Casimir inequalities for the spin-(½, 2, 2) Heisenberg diamond chain

Each cell n ∈ ℤ has spins aₙ, bₙ and cₙ of lengths ½, 2 and 2 (ħ = 1), and

H = Σₙ [2 (aₙ·bₙ + aₙ·cₙ + bₙ·aₙ₊₁ + cₙ·aₙ₊₁) + bₙ·cₙ].

Bound the ground-state energy per cell, e, in exact rationals by adding angular momenta.

Bounds and percentage ranges are rounded outwards (lower ends down, upper ends up), but a fraction's decimal after ≈ is rounded to the nearest. The gap and percentages come from the printed bounds.

Averaged over n, let x = ⟨aₙ·bₙ + aₙ·cₙ + bₙ·aₙ₊₁ + cₙ·aₙ₊₁⟩/4 and y = ⟨bₙ·cₙ⟩, so that e = 8x + y. A block here is two groups of spins, with one coupling inside each and one between them. The pairs in a group of total length A add up to [A(A + 1) − Σs(s + 1)]/2, and groups of lengths A ≥ B have a scalar product in [−B(A + 1), AB]. A block's lowest level, averaged over its images under the lattice's symmetries, is a linear inequality on the means, and a linear program combines these.

Single bonds give x ≥ −3/2 and y ≥ −6, so e ≥ −12 − 6 = −18.

Blocks of three spins:
- With b₁ + c₁ of length 0, 1, 2, 3 or 4, 4 a₁·(b₁ + c₁) + b₁·c₁ is at least −6, −9, −9, −8 or −6, so 8x + y ≥ −9 (the last optimum had −18).
Then e = (8x + y) ≥ −9. An optimal point is x = −1/2, y = −5. Such blocks of four, five or six gain nothing in x and y alone.

Bring in the uncoupled p = ⟨bₙ·cₙ₊₁ + cₙ·bₙ₊₁⟩/2 and q = ⟨bₙ·bₙ₊₁ + cₙ·cₙ₊₁⟩/2, which must cancel in the end:
- With b₁ + c₁ + b₂ + c₂ of length 0, 1, 2, 3, 4, 5, 6, 7 or 8, 6 a₂·(b₁ + c₁ + b₂ + c₂) + b₁·c₁ + b₁·b₂ + b₁·c₂ + c₁·b₂ + c₁·c₂ + b₂·c₂ is at least −12, −17, −18, −18, −17, −15, −12, −8 or −3, so 12x + y + p + q ≥ −9.
- With b₁ + c₁ + b₂ + c₂ of length 0, 1, 2, 3, 4, 5, 6, 7 or 8, 8 a₂·(b₁ + c₁ + b₂ + c₂) + b₁·c₁ + b₁·b₂ + b₁·c₂ + c₁·b₂ + c₁·c₂ + b₂·c₂ is at least −12, −19, −21, −22, −22, −21, −19, −16 or −12, so 16x + y + p + q ≥ −11.
- Of the 25 choices of length for b₁ + c₁ and b₂ + c₂, −5 (b₁ + c₁)·(b₂ + c₂) + 3 b₁·c₁ + 5 b₂·c₂ is least at (0, 0), (4, 3) and (4, 4), the first giving 0 − 18 − 30 = −48, so 4y − 5p − 5q ≥ −24.
Then e = (2/9)(12x + y + p + q) + (1/3)(16x + y + p + q) + (1/9)(4y − 5p − 5q) ≥ −2 − 11/3 − 8/3 = −25/3 ≈ −8.3333. An optimal point is x = −1/2, y = −13/3, p = 4, q = −8/3.

All two-group blocks of up to six among seven consecutive spins (ordered a₁, b₁, c₁, a₂, …), with 9 unknowns, stay at −25/3. The uncoupled p and q were picked with hindsight, by trying subsets of the means in this program's certificate.

From above, take products of blocks in which two groups at full length are coupled to their least total spin. The projection theorem gives the moments, and a bond between blocks has their product. Periods of 1, 2 and 3 cells were searched.
- Single spins, repeated every cell: point a₁, c₁ up and b₁ down. Then x = (−2×1 + 2×1)/4 = 0 and y = −4, so e ≤ −4.
- Pairs, repeated every two cells: couple b₁ with a₁ to total spin 3/2, pointing up, so that ⟨a₁·b₁⟩ = −3/2, ⟨bᶻ₁⟩ = 9/5 and ⟨aᶻ₁⟩ = −3/10; likewise c₁ with a₂, pointing down; couple b₂ with c₂ to a singlet, so that ⟨b₂·c₂⟩ = −6. Then x = (−2×3/2 + 4×0 + 2×27/50)/8 = −6/25 and y = (−81/25 − 6)/2 = −231/50, so e ≤ −327/50 = −6.54.
- Up to five spins, repeated every two cells: couple a₁ + b₁ (spin 5/2) with c₁ + a₂ (spin 5/2) to a singlet, so that, for example, ⟨a₁·a₂⟩ = −7/20, ⟨b₁·c₁⟩ = −28/5 and ⟨a₁·c₁⟩ = −7/5; couple b₂ with c₂ to a singlet, so that ⟨b₂·c₂⟩ = −6. Then x = (2×1 + 4×0 − 2×7/5)/8 = −1/10 and y = (−28/5 − 6)/2 = −29/5, so e ≤ −33/5 = −6.6.

Numerically, locally translation-invariant density matrices on 7 spins certify e ≥ −8.00001 (1 s for the best cluster tried), and a matrix-product state of bond dimension 32 certifies e ≤ −7.948 (1 s). The gap between the rational bounds −25/3 and −33/5 is 1.73, about 22% of |e| ≈ 7.948. By the numerical bounds, the rational lower bound's own error is 19 to 23% of that gap.

The matrix-product state has x = −0.6186, y = −3.0000, p = 0.9542 and q = 0.9542 (uncertified). Its excess over −25/3 is the sum of each inequality's slack times its multiplier:

inequality | slack | multiplier | product
12x + y + p + q ≥ −9 | 0.4852 | 2/9 | 0.1078
16x + y + p + q ≥ −11 | 0.0108 | 1/3 | 0.0036
4y − 5p − 5q ≥ −24 | 2.4580 | 1/9 | 0.2731

These products, from the rounded means, add up to 0.3845.

With coupling J on the y bonds, e = 8x + Jy. Keep to coupled pairs. Other blocks then matter too:
- a₂·(b₁ + c₁ + b₂ + c₂) ≥ −½×(8 + 1), so x ≥ −9/8.
- With b₁ + c₁ of length 0, 1, 2, 3 or 4, 8 a₁·(b₁ + c₁) + b₁·c₁ is at least −6, −13, −15, −16 or −16, so 16x + y ≥ −16.
- With b₁ + c₁ of length 0, 1, 2, 3 or 4, 6 a₁·(b₁ + c₁) + b₁·c₁ is at least −6, −11, −12, −12 or −11, so 12x + y ≥ −12.
- (a₁ + b₁ + c₁)² ≥ 3/4 (spin ½ or more) puts its three pairs' sum at or above (3/4 − 3/4 − 2×6)/2, so 2x + y ≥ −6.

J | optimal x, y | e ≥
0 to 1/2 | −9/8, 2 | −9 + 2J
1/2 to 2/3 | −1, 0 | −8
2/3 to 1 | −3/4, −3 | −6 − 3J
1 to 4 | −1/2, −5 | −4 − 5J
4 to 8 | 0, −6 | −6J